Quantum Max Cut on a 3-regular graph with 14 vertices and 21 edges

On 14 qubits, hᵢⱼ = (1 − SWAPᵢⱼ)/2 projects on a singlet. Bound the top eigenvalue λ of Σ hᵢⱼ over the 21 edges 1–2, 1–3, 1–10, 2–3, 2–4, 3–4, 4–5, 5–6, 5–8, 6–7, 6–9, 7–8, 7–13, 8–9, 9–10, 10–11, 11–12, 11–14, 12–13, 12–14, 13–14.

Bounds are rounded outwards (lower ones down, upper ones up). Percentages come from the printed bounds, and the share of λ that the matching achieves is rounded down.

Any state's score bounds λ from below. A maximum cut, {1,4,6,8,11,13} | {2,3,5,7,9,10,12,14}, misses 2–3, 9–10, 12–14, and scores 18/2 as a product state. Singlets on the matching 1–10, 2–3, 4–5, 6–9, 7–8, 11–14, 12–13 leave 1/4 on the other edges, and score 7 + 14/4 = 10.5.

From above, a star of d edges has Σh ≤ (d+1)/2, so the positive parts of 2⟨h⟩ − 1 form a fractional matching. Its dual, yᵢ + yⱼ ≥ 1 with y = 1/2 on every vertex, gives λ ≤ (21 + 7)/2 = 14.

Squares of Hermitian operators are nonnegative, and expand by h² = h and {hᵢⱼ, hᵢₖ} = (hᵢⱼ + hᵢₖ − hⱼₖ)/2. Images are under the 16 symmetries generated by (6 8), (12 14), (2 3) and (1 11)(2 12)(3 14)(4 13)(5 7).
  (5 − 3(h₁,₂ + h₁,₃) − 2h₁,₁₀)² = 25 − 13.5(h₁,₂ + h₁,₃) − 10h₁,₁₀ − 4.5h₂,₃ − 3(h₂,₁₀ + h₃,₁₀), weight 4, 2 images
  (2 − (h₂,₄ + h₃,₄ + h₄,₅))² = 4 − 2(h₂,₄ + h₃,₄ + h₄,₅) − 0.5(h₂,₃ + h₂,₅ + h₃,₅), weight 75, 2 images
  (2 − (h₅,₆ + h₆,₇ + h₆,₉))² = 4 − 2(h₅,₆ + h₆,₇ + h₆,₉) − 0.5(h₅,₇ + h₅,₉ + h₇,₉), weight 75, 2 images
  (5 − 2(h₁,₁₀ + h₁₀,₁₁) − 3h₉,₁₀)² = 25 − 11(h₁,₁₀ + h₁₀,₁₁) − 15h₉,₁₀ − 3(h₁,₉ + h₉,₁₁) − 2h₁,₁₁, weight 10
  (3 − 2(h₁,₂ + h₁,₃ + h₂,₃))² = 9 − 6(h₁,₂ + h₁,₃ + h₂,₃), weight 16, 2 images
The weighted sum is ≥ 0, with constant 2×4×25 + 2×75×4 + 2×75×4 + 10×25 + 2×16×9 = 1938. Dropping non-edges, each coefficient of −h should reach 150:
  1–2, 1–3, 11–12, 11–14: 4×13.5 + 16×6 = 150
  1–10, 10–11: 4×10 + 10×11 = 150
  2–3, 12–14: 4×4.5 + 75×0.5 + 16×6 = 151.5
  2–4, 3–4, 12–13, 13–14: 75×2 = 150
  4–5, 7–13: 75×2 = 150
  5–6, 5–8, 6–7, 7–8: 75×2 = 150
  6–9, 8–9: 75×2 = 150
  9–10: 10×15 = 150
So λ ≤ 1938/150 = 12.92.

Diagonalization certifies 12.0623 ≤ λ ≤ 12.0624. Measured from the lower end, the stars are 16% off and these squares 7.1%. At level k of a hierarchy, a semidefinite program finds the best sum of squares of degree-k polynomials in Paulis or swaps:
  Pauli level 1 (33 moments): λ ≤ 16.9065, 40% off
  swap level 1 (687 moments, 0.3 s): λ ≤ 12.3740, 2.6% off
  Pauli level 2 (687 moments, 0.6 s): λ ≤ 12.1404, 0.65% off
  swap level 1 plus products of two edges (2143 moments, 7 s): λ ≤ 12.0660, 0.031% off

Uncertified ⟨h⟩ at swap level 1 (in brackets, the top eigenstate), for one edge of each symmetry class: 0.65 (0.72) on 1–2, 0.58 (0.42) on 1–10, 0.16 (0.00) on 2–3, 0.65 (0.73) on 2–4, 0.57 (0.38) on 4–5, 0.66 (0.70) on 5–6, 0.60 (0.50) on 6–9, 0.69 (0.82) on 9–10. The relaxation puts 4.046 on the 10 pairs within {5…9}, where a total spin ≥ 1/2 allows (5 − 1)(5 + 3)/8 = 4. That constraint alone gives 12.3592, closing 5% of the gap.

Total spin 7 scores 0. For each lower total spin S, the top eigenvalue, and its bound from swap level 1 with ⟨hS²⟩ = S(S+1)⟨h⟩ imposed:
  S = 6, irrep [13,1], dimension 14 − 1 = 13: x/2 ≈ 2.841, where x³ − 10x² + 27x − 14 = 0; bound 2.940
  S = 5, irrep [12,2], dimension 91 − 14 = 77: 5.302; bound 5.738
  S = 4, irrep [11,3], dimension 364 − 91 = 273: 7.528; bound 8.138
  S = 3, irrep [10,4], dimension 1001 − 364 = 637: 9.325; bound 9.991
  S = 2, irrep [9,5], dimension 2002 − 1001 = 1001: 10.785; bound 11.335
  S = 1, irrep [8,6], dimension 3003 − 2002 = 1001: 11.857; bound 12.189
  S = 0, irrep [7,7], dimension 3432 − 3003 = 429: 12.062; bound 12.342
Only S = 0 and 1 have bounds reaching λ.

By the printed squares alone, the matching achieves 10.5/12.92 ≥ 81.2% of λ.